Stability against breakup of charges (+2, +3, −2, −3) of masses (3, 2, 1, 1)

Four point charges move in continuous three-dimensional space, with H = Σ pᵢ²/2mᵢ + Σᵢ<ⱼ qᵢqⱼ/rᵢⱼ and ħ = 1. Particles 1 to 4 have charges +2, +3, −2, −3 and masses 3, 2, 1, 1. E is the bottom of the spectrum, at zero total momentum. Labels such as 13 name groups of particles. Is there a bound state, and by how much?

All bounds are rounded outwards (lower ones down, upper ones up), with T and the required −V rounded up. Percentages come from the printed numbers and, except the first trial function's, are rounded down.

By the HVZ theorem the continuum starts at the lowest breakup into two fragments. A trial energy proves binding only against lower bounds on those. A fragment with no attraction counts as 0, and a pair with attraction −g/r and ν = 1/mᵢ + 1/mⱼ has −g²/(2ν). Triples are bounded below by a verified local energy (Barta) or by their pairs. Upper bounds come from Gaussians or from their own breakups. Rounded outwards:
13: g = 4, ν = 4/3, energy −6
14: g = 6, ν = 4/3, energy −13.5
23: g = 6, ν = 1.5, energy −12
24: g = 9, ν = 1.5, energy −27
123: [−12.022, −12.000], not shown to be below its pair 23
124: [−27.060, −27.000], not shown to be below its pair 24
134: [−13.524, −13.500], not shown to be below its pair 14
234: [−27.048, −27.000], not shown to be below its pair 24

The breakups are:
fragments | their charges | energy
13 + 24 | 0, 0 | −33
234 + 1 | −2, +2 | [−27.048, −27.000]
124 + 3 | +2, −2 | [−27.060, −27.000]
14 + 23 | −1, +1 | −25.5
134 + 2 | −3, +3 | [−13.524, −13.500]
123 + 4 | +3, −3 | [−12.022, −12.000]
12 + 34 | +5, −5 | 0
The lowest is 13 + 24.

A first trial function is exp(−Σ aᵢⱼrᵢⱼ²), with a₁₃ = 2.5, a₁₄ = 0.039, a₂₃ = 0.031, a₂₄ = 10 and the rest zero. Its kinetic energy is (3/2)Σaν ≈ (3/2)(2.5 × 4/3 + 0.039 × 4/3 + 0.031 × 1.5 + 10 × 1.5) ≈ 27.6. Each ⟨1/r⟩ is √(8/(πΩ)), where Ω is the pair's resistance in a network of conductances aᵢⱼ: Ω₁₂ = 14.39, Ω₁₃ = 0.3973, Ω₁₄ = 14.38, Ω₂₃ = 14.44, Ω₂₄ = 0.09983, Ω₃₄ = 14.43. The potential energy is 6 × 0.4207 − 4 × 2.532 − 6 × 0.4208 − 6 × 0.4199 − 9 × 5.051 + 6 × 0.4201 ≈ −55.6. The total, about −28.0, is 15% short of −33.000.

Sums of such Gaussians, with every aᵢⱼ locally optimized as a random search adds terms, under a growing cap on their widths, give in ball arithmetic the upper bounds U. Margins are relative, and rounded down.
Gaussians | U | margin below −33.000 | seconds
1 | −27.9 | −15.5% | 0.08
3 | −31.9 | −3.34% | 0.3
8 | −32.9 | −0.304% | 0.8
20 | −32.993 | −0.0213% | 1.7
60 | −32.998 | −0.00607% | 3.8
200 | −33.105 | 0.318% | 14
With one Gaussian, this search's gain over the function above is lost in the rounding.

U first passes −33.000 with 200 Gaussians. The system is bound, by at least 0.105. A separate splitting of H into triples gives E ≥ −35.79, so the binding energy is at most 2.79.

In the last trial state (⟨1/r⟩ is rounded so as to raise the energy, and ⟨r⟩ is uncertified):
pairs | qᵢqⱼ | ⟨1/r⟩ | ⟨r⟩ | ⟨r⟩ of the pair alone
12 | +6 | 1.4658 | 1.10 | –
13 | −4 | 2.9051 | 0.511 | 0.500
14 | −6 | 1.7248 | 1.09 | 0.333
23 | −6 | 1.5833 | 1.14 | 0.375
24 | −9 | 5.7466 | 0.266 | 0.250
34 | +6 | 1.3643 | 1.17 | –
Its potential energy is thus V ≤ −66.207, and its kinetic energy is found to be T ≤ 5.5138/m₁ + 17.738/m₂ + 4.8047/m₃ + 17.594/m₄. For other masses the same state, best dilated, gives E ≤ −V²/(4T). That proves binding if it's below each breakup whose fragments don't have opposite charges, since a 1/r tail binds any that do. For example:
change | T | E ≤ | those breakups ≥ | verdict
m₁ × 0.8 | 33.566 | −32.64 | −32.65 (13 + 24) | undecided
m₁ × 1.25 | 32.739 | −33.47 | −33.32 (13 + 24) | bound
m₂ × 0.8 | 35.323 | −31.02 | −30.93 (13 + 24) | bound
m₂ × 1.25 | 31.332 | −34.97 | −34.93 (13 + 24) | bound
m₃ × 0.8 | 34.307 | −31.94 | −32.06 (13 + 24) | undecided
m₃ × 1.25 | 32.145 | −34.09 | −34.06 (13 + 24) | bound
m₄ × 0.8 | 37.505 | −29.21 | −29.15 (13 + 24) | bound
m₄ × 1.25 | 29.587 | −37.03 | −37.16 (13 + 24) | undecided
At the original masses it's enough that −V ≥ 66.106 > √(4 × 33.106 × 33.000). The repulsions add up to at most 16.99 and can only raise thresholds, so they could all be 0.59% stronger.

Suppose that only one level of the trial state's symmetry lay below ρ = −33.000, which isn't proved. With the state's variance of 43.7 and ρ − U ≥ 0.105, Temple's inequality would give E ≥ −33.1052 − 43.7/0.105 ≥ −450, no better than −35.79. A further calculation, which weights the residual by the inverse kinetic energy (Lehmann and Goerisch), would give −33.746. Without the hypothesis, this shows only that some level lies between that value and ρ.